Relaxation rate of a facilitated spin chain with a softened constraint

In equilibrium the sites of an infinite chain independently hold 0 or 1, with probabilities 1/3 and 2/3. Site i is redrawn at rate 1 if at least one of the sets {i + 2}, {i − 2, i + 1} and {i − 1, i + 1} holds only 1's, and at rate 1/10 otherwise. Bound the generator's gap Δ.

All bounds are rounded outwards (lower ones down, upper ones up). The percentage width comes from the printed bounds, as does the percentage after “at least”, which is rounded down.

Minus the generator is H = Σhᵢ, where hᵢ = g(1 − average over site i), and the rate g depends on the context, which is written with a dot for that site. Comparison with independent sites gives Δ ≥ 1/10.

On 2 free sites (in parentheses) between fixed ones, the nonzero blocks of H are
00(00,01,10,11)00: [[4,−2,−2,0], [−1,3,0,−2], [−1,0,3,−2], [0,−1,−1,2]]/30, eigenvalues 0, 1/10 (×2), 1/5
00(00,01,10,11)01: [[22,−20,−2,0], [−10,12,0,−2], [−1,0,21,−20], [0,−1,−10,11]]/30, eigenvalues 0, 1/10, 1, 11/10
00(00,01,10,11)10 (and 4 more with this spectrum): [[22,−2,−20,0], [−1,21,0,−20], [−10,0,30,−20], [0,−10,−10,20]]/30, eigenvalues 0, 1/2, 1, 8/5
00(00,01,10,11)11 (and 5 more with this spectrum): [[4,−2,−2,0], [−1,3,0,−2], [−1,0,3,−2], [0,−1,−1,2]]/3, eigenvalues 0, 1 (×2), 2
01(00,01,10,11)00 (and 2 more with this spectrum): [[4,−2,−2,0], [−1,21,0,−20], [−1,0,3,−2], [0,−10,−1,11]]/30, characteristic polynomial x(10x − 1)(100x² − 120x + 17), eigenvalues 0, 1/10, (6 − √19)/10, (6 + √19)/10

On 3 free sites, the slowest blocks of H are
00(000,001,010,011,100,101,110,111)00: [[6,−2,−2,0,−2,0,0,0], [−1,23,0,−2,0,−20,0,0], [−1,0,5,−2,0,0,−2,0], [0,−1,−1,22,0,0,0,−20], [−1,0,0,0,5,−2,−2,0], [0,−10,0,0,−1,31,0,−20], [0,0,−1,0,−1,0,4,−2], [0,0,0,−10,0,−10,−1,21]]/30, characteristic polynomial x(10x − 1)(100x² − 120x + 17)(2500x⁴ − 6500x³ + 4625x² − 1170x + 94), eigenvalues 0, 1/10, 0.161, (6 − √19)/10, 0.264, …
01(000,001,010,011,100,101,110,111)00 (and 1 more with this spectrum): [[6,−2,−2,0,−2,0,0,0], [−1,41,0,−20,0,−20,0,0], [−1,0,23,−2,0,0,−20,0], [0,−10,−1,31,0,0,0,−20], [−1,0,0,0,5,−2,−2,0], [0,−10,0,0,−1,31,0,−20], [0,0,−10,0,−1,0,13,−2], [0,0,0,−10,0,−10,−1,21]]/30, characteristic polynomial x(10x − 1)(100x² − 120x + 17)(10000x⁴ − 44000x³ + 64400x² − 35720x + 5303), eigenvalues 0, 1/10, (6 − √19)/10, 0.229, 1.02, …

A short certificate, checked exactly, is M = 0.3{h₁,h₂} + 0.7{h₂,h₃} + {h₁,h₃} + ΣᵢΣ_P aᵢ(P) g(P) Pᵢ ≥ 0, where h = Σg(P) P, with one projector P for each context:
context | g | a₁, a₂, a₃ | g − Σa
00·00 | 1/10 | −0.07, −0.05, 0 | 0.22
00·01 | 1 | 0.6, −0.04, 0.22 | 0.22
00·10 | 1/10 | −0.05, −0.6, 0.53 | 0.22
00·11 | 1 | 1, −0.2, −0.02 | 0.22
01·00 | 1/10 | −0.05, −0.05, −0.02 | 0.22
01·01 | 1 | 0.6, 0, 0.18 | 0.22
01·10 | 1 | −0.07, 0.35, 0.5 | 0.22
01·11 | 1 | 0.2, 0.2, 0.38 | 0.22
10·00, 11·00 | 1/10 | −0.1, −0.05, 0.03 | 0.22
10·01 | 1 | 0.59, −0.04, 0.23 | 0.22
10·10 | 1 | 0, 0.6, 0.18 | 0.22
10·11 | 1 | 0.6, −0.1, 0.28 | 0.22
11·01 | 1 | 0.65, −0.4, 0.53 | 0.22
11·10 | 1 | 0, 0.4, 0.38 | 0.22
11·11 | 1 | 0.1, 0.45, 0.23 | 0.22
The anticommutators have total weight 1 at each distance up to 2, as in H², and farther terms commute and have products ≥ 0. So the translates of M add up to at most H² − 0.22H, and Δ ≥ 0.22.

Upper bounds. A test function Σₓe^(ikx)uₓ gives Δ ≤ f/S, its Dirichlet form over its variance, per site. Below, [w] is 1 where the string w occurs and 0 elsewhere. For u = [0000] at k = 0, f sums probability × rate × |change|² over one direction of each move that contributes: 000(1→0)000 2/2187 × 1/30 × 16; 000(1→0)001 4/2187 × 1/30 × 9; 000(1→0)01 4/729 × 1/3 × 4; 000(1→0)10 4/729 × 1/30 × 1; 000(1→0)11 8/729 × 1/3 × 1; 100(1→0)000 4/2187 × 1/30 × 9; 100(1→0)001 8/2187 × 1/30 × 4; 100(1→0)01 8/729 × 1/3 × 1; 10(1→0)000 4/729 × 1/30 × 4; 10(1→0)001 8/729 × 1/30 × 1; 1(1→0)000 4/243 × 1/30 × 1. S is the Fourier sum of the covariances at all distances, and both come from unrounded values. The best few distinct bounds from each length of string, with k the best multiple of π/2 or π/3 for each u:
u | mean | covariance at distance 0, 1, … | k | S | f | Δ ≤
[0] | 1/3 | 2/9 | 0 | 2/9 | 79/405 | 79/90
[00] | 1/9 | 8/81, 2/81 | 0 | 4/27 | 4/27 | 1
[10] | 2/9 | 14/81, −4/81 | π | 22/81 | 103/405 | 103/110
[000] | 1/27 | 26/729, 8/729, 2/729 | 0 | 46/729 | 37/729 | 37/46
[100] | 2/27 | 50/729, −4/729, −4/729 | π/2 | 58/729 | 301/3645 | 301/290
[0000] | 1/81 | 80/6561, 26/6561, 8/6561, 2/6561 | 0 | 152/6561 | 608/32805 | 4/5
[00000] | 1/243 | 242/59049, 80/59049, 26/59049, 8/59049, … | 0 | 158/19683 | 397/59049 | 397/474
[000000] | 1/729 | 0.00137, 0.000455, 80/531441, 26/531441, … | 0 | 1444/531441 | 1288/531441 | 322/361
Optimizing u on 2, 3, 7, 9 sites (2, 4, 64, 256 parameters, 0.7 s) gives Δ ≤ 0.849, 0.666, 0.570, 0.5670 at k = 0.

Lower bounds. Let εₘ be the least nonzero level of m consecutive terms with the worst fixed boundary. Terms more than 2 apart commute, so their products are ≥ 0, and ‖h‖ ≤ 1. Squaring the block and adding its translates, as Knabe did, then gives Δ ≥ (mεₘ − 2²)/(m − 2), which no length below makes positive. More flexibly, a semidefinite program makes Σᵢⱼhᵢhⱼ/(m − |i − j|) − γΣhᵢ/m + Y⊗1 − 1⊗Y ≥ 0 on the block, where Y acts on the excited states of m − 1 terms, within each class of strings that they connect. Over all translates Y cancels and only distant products are missing, so H² ≥ γH and Δ ≥ γ.
m | largest matrix | εₘ ≥ | that boundary | unknowns in Y | γ | seconds
3 | 8 | 1/10 | 00…00 | 96 | 0.282 | 0.09
4 | 16 | 1/10 | 00…00 | 448 | 0.414 | 0.2
5 | 32 | 1/10 | 00…00 | 1920 | 0.514 | 3
6 | 64 | 1/10 | 00…00 | 7936 | 0.5586 | 95
7 | 128 | 0.099999 | 00…00 | – | not run | 0.2
8 | 256 | 0.099999 | 00…00 | – | not run | 0.7

What mattered at m = 5. Each version of that inequality is limited by a worst block state (uncertified), whose products at distance 0, 1, … add up to about the best γ, in units of its energy. With Y = 0 it has ≈0, ≈0, ≈0, ≈0, 100% of its energy on successive terms (averaged over degenerate states), whereas Y forces equal shares.
version | % of its energy in the leading contexts | products by distance | γ
Y = 0 | 11·00: 45, 01·00: 22, 10·00: 22, 00·00: 11 | 0.1000, ≈0, ≈0, ≈0, ≈0 | 0.0999
no products beyond distance 2 | 00·00: 71, 00·01: 14, 01·10: 5, 00·10: 3, the rest: 7 | 0.291, 0.034, −0.032 | 0.292
full | 00·00: 59, 00·01: 18, 01·10: 5, 00·11: 3, the rest: 15 | 0.390, 0.022, −0.080, 0.103, 0.079 | 0.514

So 0.5586 ≤ Δ ≤ 0.5670, a width of 1.5% of the upper bound. The level ε₈ ≤ 0.100001, with ≈0, ≈0, ≈0, ≈0, ≈0, ≈0, ≈0, 100% of its energy on successive terms (averaged over its degenerate states), lies at least 82% below Δ: the ends put it inside the bulk gap.